Density-matrix bounds for CSN⁻ as C–S–N bends, (4e, 4o)

The model geometry is linear, with these bond lengths in Å: C–S 1.56; N–S 1.51. From there the angle C–S–N is set to θ = 90°, 105°, 120°, 135°, 150°, 165° and 180°. At each point H is the Coulomb Hamiltonian of 4 electrons in the 4 natural orbitals of a ¹A′ CASSCF/cc-pVDZ solution, with 13 inner orbitals (11 a′, 2 a″) kept full. This finite model is defined by its integrals in double precision, and its lower bounds say nothing about the continuum.

Orbitals at 165° (Cs labels; main atomic weights):
1 (a″): nonbonding π; N 2p 54%, C 2p 39%
2 (a′): nonbonding; N 2p 53%, C 2p 37%
3 (a′): in-plane π*(C–S, N–S); C 2p 45%, N 2p 28%
4 (a″): π*(C–S, N–S); C 2p 44%, S 3p 28%

E(θ) is H's lowest singlet eigenvalue, in millihartree (mEh) from −489.581 hartree. The correlation energy will mean its depth below the restricted Hartree–Fock solution of H that is reached from Φ, the closed-shell determinant of these orbitals with most weight in that state. How do the lower bounds hold up along this path, and do MP2 or coupled cluster fall below them?

Energy bounds are rounded outwards (lower ones down, upper ones up), and MP2, CCSD and CCSD(T) energies towards E. The bounds' gaps, and the percentages that follow, come from the printed numbers.

⟨H⟩ is linear in the one- and two-electron density matrices (the moments), so its minimum under conditions that every state obeys is a lower bound, here certified in interval arithmetic. The minimizing moments are called the optimum. With annihilators a, occupations n = a†a and their total N, ⟨B†B⟩ ≥ 0 for any linear combination B of monomials aa (D), a†a† (Q) or a†a (G). For aaa (T1) or a†aa (T2), the three-electron terms cancel in ⟨B†B + BB†⟩ ≥ 0. The moments are spin-invariant, and obey the sum rules ⟨X(N − 4)⟩ = ⟨XS_z⟩ = 0 for X = 1 or a†a.

Full CI gives the trial state Ψ (¹A′), which is numerically exact, so the gaps below are the lower bounds' own slack.
θ | natural occupations | weight of Φ | correlation energy | E ≤
90° | 1.86 1.84 0.17 0.14 | 0.86 | 115 | −77.12
105° | 1.86 1.77 0.24 0.13 | 0.83 | 126 | −77.20
120° | 1.86 1.39 0.61 0.14 | 0.65 | 128 | −62.395
135° | 1.88 1.80 0.21 0.12 | 0.85 | 111 | −84.54
150° | 1.89 1.85 0.15 0.11 | 0.88 | 105 | −96.47
165° | 1.89 1.89 0.12 0.11 | 0.90 | 98.7 | −99.117
180° | 1.90 1.90 0.10 0.10 | 0.90 | 95.3 | −98.644

Lower bounds, with each gap as a share of the correlation energy:
θ | DQ | DQG | DQG+T1 | DQG+T1+T2
90° | −414 (293%) | −84.73 (6.6%) | −82.48 (4.7%) | −79.94 (2.5%)
105° | −434 (283%) | −85.84 (6.9%) | −82.73 (4.4%) | −79.67 (2.0%)
120° | −405 (268%) | −68.14 (4.5%) | −64.62 (1.7%) | −62.982 (0.46%)
135° | −415 (298%) | −91.89 (6.6%) | −89.61 (4.6%) | −86.81 (2.0%)
150° | −409 (298%) | −102.54 (5.8%) | −101.08 (4.4%) | −98.63 (2.1%)
165° | −393 (298%) | −104.28 (5.2%) | −103.24 (4.2%) | −101.093 (2.0%)
180° | −383 (298%) | −103.41 (5.0%) | −102.51 (4.1%) | −100.494 (1.9%)
mean seconds | 0.01 | 0.02 | 0.02 | 0.05

Next is the DQG optimum, uncertified. An eigenvalue is the least value of a condition's mean square over B with coefficients of norm 1 (– if above −10⁻⁵).
θ | DQG gap | largest difference from Ψ's occupations | T1 eigenvalue | T2 eigenvalue | gap closed by T1
90° | 7.61 | 0.026 | −0.012 | −0.019 | 30%
105° | 8.64 | 0.029 | −0.018 | −0.029 | 36%
120° | 5.745 | 0.074 | −0.025 | −0.036 | 61%
135° | 7.35 | 0.022 | −0.013 | −0.022 | 31%
150° | 6.07 | 0.019 | −0.0061 | −0.011 | 24%
165° | 5.163 | 0.015 | −0.0036 | −0.0072 | 20%
180° | 4.766 | 0.013 | −0.0029 | −0.0061 | 19%

At 105°, where the DQG gap is largest in mEh, Ψ has the leading weights |2200⟩ 0.826, |2020⟩ 0.081, |1111⟩ 0.044 (digits are occupations of that point's natural orbitals, in order). The DQG optimum violates T1, for example on orbitals 1 [mixed π], 2, 3 [nonbonding] and 4 [π*(C–S, N–S)]. Take B₁ = a₄↑a₃↑a₂↓ and B₂ = a₄↓a₄↑a₁↑ (braces are anticommutators).
rounded mean of | Ψ | DQG
{B₁†, B₁} = n₂↓n₃↑n₄↑ + (1−n₂↓)(1−n₃↑)(1−n₄↑) = 1 − n₂↓ − n₃↑ − n₄↑ + n₂↓n₃↑ + n₂↓n₄↑ + n₃↑n₄↑ | 0.007 | 0.002
{B₂†, B₂} = n₁↑n₄↑n₄↓ + (1−n₁↑)(1−n₄↑)(1−n₄↓) | 0.004 | 0.001
{B₁†, B₂} = −[n₄↑ + (1−n₄↑)]a†₂↓a†₃↑a₄↓a₁↑ = −a†₂↓a†₃↑a₄↓a₁↑ | 0.005 | 0.011
In the last column the cross term's size exceeds the Cauchy–Schwarz limit √(0.002×0.001) = 0.001. For B = B₁ − B₂, ⟨B†B + BB†⟩ = 0.002 + 0.001 − 2×0.011 = −0.019, against 0.001 in Ψ. Alone, this 2×2 block gives E ≥ −85.12, closing 8.3% of the gap.

At 120°, Ψ has the leading weights |2200⟩ 0.650, |2020⟩ 0.263, |1111⟩ 0.032. The DQG optimum violates T1, for example on orbitals 1 [mixed π], 2, 3 [nonbonding] and 4 [π*(C–S, N–S)]. Take B₁ = a₄↑a₁↓a₁↑ and B₂ = a₃↓a₂↑a₁↑.
rounded mean of | Ψ | DQG
{B₁†, B₁} = n₁↑n₁↓n₄↑ + (1−n₁↑)(1−n₁↓)(1−n₄↑) = 1 − n₁↑ − n₁↓ − n₄↑ + n₁↑n₁↓ + n₁↑n₄↑ + n₁↓n₄↑ | 0.002 | −0.001
{B₂†, B₂} = n₁↑n₂↑n₃↓ + (1−n₁↑)(1−n₂↑)(1−n₃↓) | 0.000 | −0.002
{B₁†, B₂} = [n₁↑ + (1−n₁↑)]a†₁↓a†₄↑a₃↓a₂↑ = a†₁↓a†₄↑a₃↓a₂↑ | 0.000 | −0.008
The last column's −0.002 for B₂ is already impossible, and the cross term makes it worse. For B = B₁ + B₂, ⟨B†B + BB†⟩ = −0.001 − 0.002 − 2×0.008 = −0.019, against 0.002 in Ψ. Alone, this 2×2 block gives E ≥ −67.43, closing 12% of the gap.

At 165°, Ψ has the leading weights |2200⟩ 0.895, |1111⟩ 0.038, |2020⟩ 0.032. The DQG optimum violates T1, for example on orbitals 1 [nonbonding π], 2 [nonbonding], 3 [in-plane π*(C–S, N–S)] and 4 [π*(C–S, N–S)]. Take B₁ = a₄↑a₂↓a₂↑ and B₂ = a₃↓a₂↑a₁↑.
rounded mean of | Ψ | DQG
{B₁†, B₁} = n₂↑n₂↓n₄↑ + (1−n₂↑)(1−n₂↓)(1−n₄↑) = 1 − n₂↑ − n₂↓ − n₄↑ + n₂↑n₂↓ + n₂↑n₄↑ + n₂↓n₄↑ | 0.0592 | 0.0726
{B₂†, B₂} = n₁↑n₂↑n₃↓ + (1−n₁↑)(1−n₂↑)(1−n₃↓) | 0.0109 | 0.0103
{B₁†, B₂} = −[n₂↑ + (1−n₂↑)]a†₂↓a†₄↑a₃↓a₁↑ = −a†₂↓a†₄↑a₃↓a₁↑ | 0.0254 | 0.0308
In the last column the cross term's size exceeds the Cauchy–Schwarz limit √(0.0726×0.0103) = 0.0273. For B = B₁ − 2B₂, ⟨B†B + BB†⟩ = 0.0726 + 4×0.0103 − 4×0.0308 = −0.0094, against 0.0012 in Ψ. Alone, this 2×2 block gives E ≥ −103.77, closing 9.9% of the gap.

MP2, CCSD (iterated from the CISD amplitudes) and CCSD(T) are floating-point values for the same H, on the restricted Hartree–Fock solution that Φ relaxes to. A value below a lower bound is marked with the first rung that shows it. A ? means that the printed bounds do not decide. Unmarked values lie above E.
θ | HOMO–LUMO gap (hartree) | MP2 | CCSD | CCSD(T)
90° | 0.43 | −58.3 | −72.3 | −74.7
105° | 0.36 | −42.5 | −68.9 | −77.40 ?
120° | 0.33 | 45.9 | −41.5 | −141.7 < DQG
135° | 0.37 | −53.5 | −77.9 | −84.23
150° | 0.41 | −93.7 | −92.1 | −94.1
165° | 0.46 | −99.64 ? | −95.7 | −96.9
180° | 0.49 | −99.29 ? | −95.5 | −96.66
CCSD(T) is below this H's exact energy at 120°, by at least −62.982 − (−141.7) = 78.718 mEh (61% of the correlation energy).

One point's lower bound and another's upper bound enclose E(180°) − E(165°), which the trial energies put at 0.473.
conditions | at least | at most | width over that
DQG | −103.41 − (−99.117) = −4.293 | −98.644 − (−104.28) = 5.636 | 2099%
DQG+T1 | −102.51 − (−99.117) = −3.393 | −98.644 − (−103.24) = 4.596 | 1689%
DQG+T1+T2 | −100.494 − (−99.117) = −1.377 | −98.644 − (−101.093) = 2.449 | 809%
Even the last rung cannot show that 165° is lower than 180°.